An exciton in a square quantum well

An electron and a hole with m_h/m_e = 1 lie between hard walls at z = 0 and 0.75. With p their relative momentum in the plane and r their distance, H = ½p² − 0.25∂²/∂z_e² − 0.25∂²/∂z_h² − 1/r, in effective atomic units. In the continuum, enclose E, the lowest level with L_z = 0 that is even about the midplane, measured from (8/9)π².

Bounds are rounded outwards (lower ones down, upper ones up), with the costs Δ rounded down, and θ and the lowest K up. Percentages come from the printed bounds, and the one after “at most” is rounded up.

With ρ the distance in the plane, 1/r ≤ 1/ρ gives the two-dimensional level n = 1/2, E ≥ −2.

Subband n is sin(nπz/0.75). The next six pairs of electron and hole subbands of even parity, (2, 2), (1, 3), (3, 1), (3, 3), (2, 4) and (4, 2), cost 3, 4, 4, 8, 9 and 9 times (8/9)π² more than the lowest, or at least Δ = 26.3, 35, 35, 70.1, 78.9 and 78.9. Hydrogen's ground state gives ⟨1/r⟩ ≤ √(2⟨K⟩) for the whole kinetic energy K. The ratio of that bound to K's excess over the threshold falls as K grows. So in the higher subbands it is greatest at their lowest K, about 35.1, where it's √70.2/26.3 ≤ θ = 0.32. So 0.68Δ is left after the attraction. Let V(ρ) be the elements of 1/r from the lowest subband, with V₁ the diagonal one. Keeping that subband alone, the planar well of depth V₁ bounds E from above. Completing a square with each higher subband's remaining cost gives the deeper well W = V₁ + ΣV²/(0.68Δ), which bounds it from below. The table shows three of the V. Its W sums five, unrounded, and charges the rest of the variance to the sixth Δ.
ρ | 1/ρ | V₁ | V to (2, 2) | V to (1, 3) | V to (3, 1) | variance of 1/r | W | 0.75/ρ + 0.44
0.03 | 33.3 | 10.7 | 4.3 | −2.2 | −2.2 | 73 | 13.0 | 25.4
0.05 | 20.0 | 8.72 | 3.0 | −1.6 | −1.6 | 28 | 9.72 | 15.4
0.08 | 12.5 | 6.98 | 2.0 | −1.1 | −1.1 | 10 | 7.38 | 9.82
0.1 | 10.0 | 6.19 | 1.6 | −0.87 | −0.87 | 5.9 | 6.43 | 7.94
0.2 | 5.00 | 3.97 | 0.64 | −0.35 | −0.35 | 0.75 | 4.01 | 4.19
0.3 | 3.33 | 2.92 | 0.31 | −0.17 | −0.17 | 0.16 | 2.92 | 2.94
0.5 | 2.00 | 1.88 | 0.10 | −0.057 | −0.057 | 0.017 | 1.88 | 1.94
0.7 | 1.43 | 1.38 | 0.043 | −0.025 | −0.025 | 0.0031 | 1.38 | 1.51
1 | 1.00 | 0.983 | 0.016 | −0.0095 | −0.0095 | 4.5e-4 | 0.983 | 1.19
2 | 0.500 | 0.498 | 0.0022 | −0.0013 | −0.0013 | 8.4e-6 | 0.498 | 0.815
The last column is proved to exceed W, so E ≥ −0.44 − 0.75²/(2·0.5²) ≥ −1.57. The mean squared separation along z is 0.5625·(1/6 − 1/π²) ≈ 0.0368, so far out V₁ ≈ 1/ρ − 0.0184/ρ³.

Fine staircases put V₁'s level between −1.1676 and −1.1626, so E ≤ −1.1626. All the V² add up to the variance of 1/r in the lowest subband, so W's sum can stop after a few terms, with the remainder charged to the next Δ:
terms | next Δ | lower | gap/binding | seconds
0 | 26.3 | −1.2338 | 6.1% | 0.7
1 | 35 | −1.2210 | 5.0% | 0.7
2 | 35 | −1.2210 | 5.0% | 0.8
3 | 70.1 | −1.2062 | 3.8% | 0.7
5 | 78.9 | −1.2049 | 3.6% | 0.7
So one subband misses at most 3.7% of the binding energy, which is taken at the upper bound. The staircases' own error is 12% of the last gap.

The one-subband state has ⟨ρ⟩ ≈ 0.749 and ⟨V₁⟩ ≈ 1.95, and ⟨V²⟩/Δ is 0.29/26.3 ≈ 0.011 for (2, 2), 0.083/35 ≈ 0.0024 for (1, 3), 0.083/35 ≈ 0.0024 for (3, 1), 0.12/70.1 ≈ 0.0017 for (3, 3) and 0.030/78.9 ≈ 3.8e-4 for (2, 4) (uncertified).

Scaling the width, with each E measured from its own subband:
width | θ | lower | upper | gap/binding
0.225 | 0.096 | −1.57897 | −1.57155 | 0.47%
0.45 | 0.2 | −1.3695 | −1.3504 | 1.4%
0.6 | 0.26 | −1.2757 | −1.2463 | 2.4%
0.75 | 0.32 | −1.2049 | −1.1626 | 3.6%
0.9 | 0.39 | −1.1527 | −1.0930 | 5.5%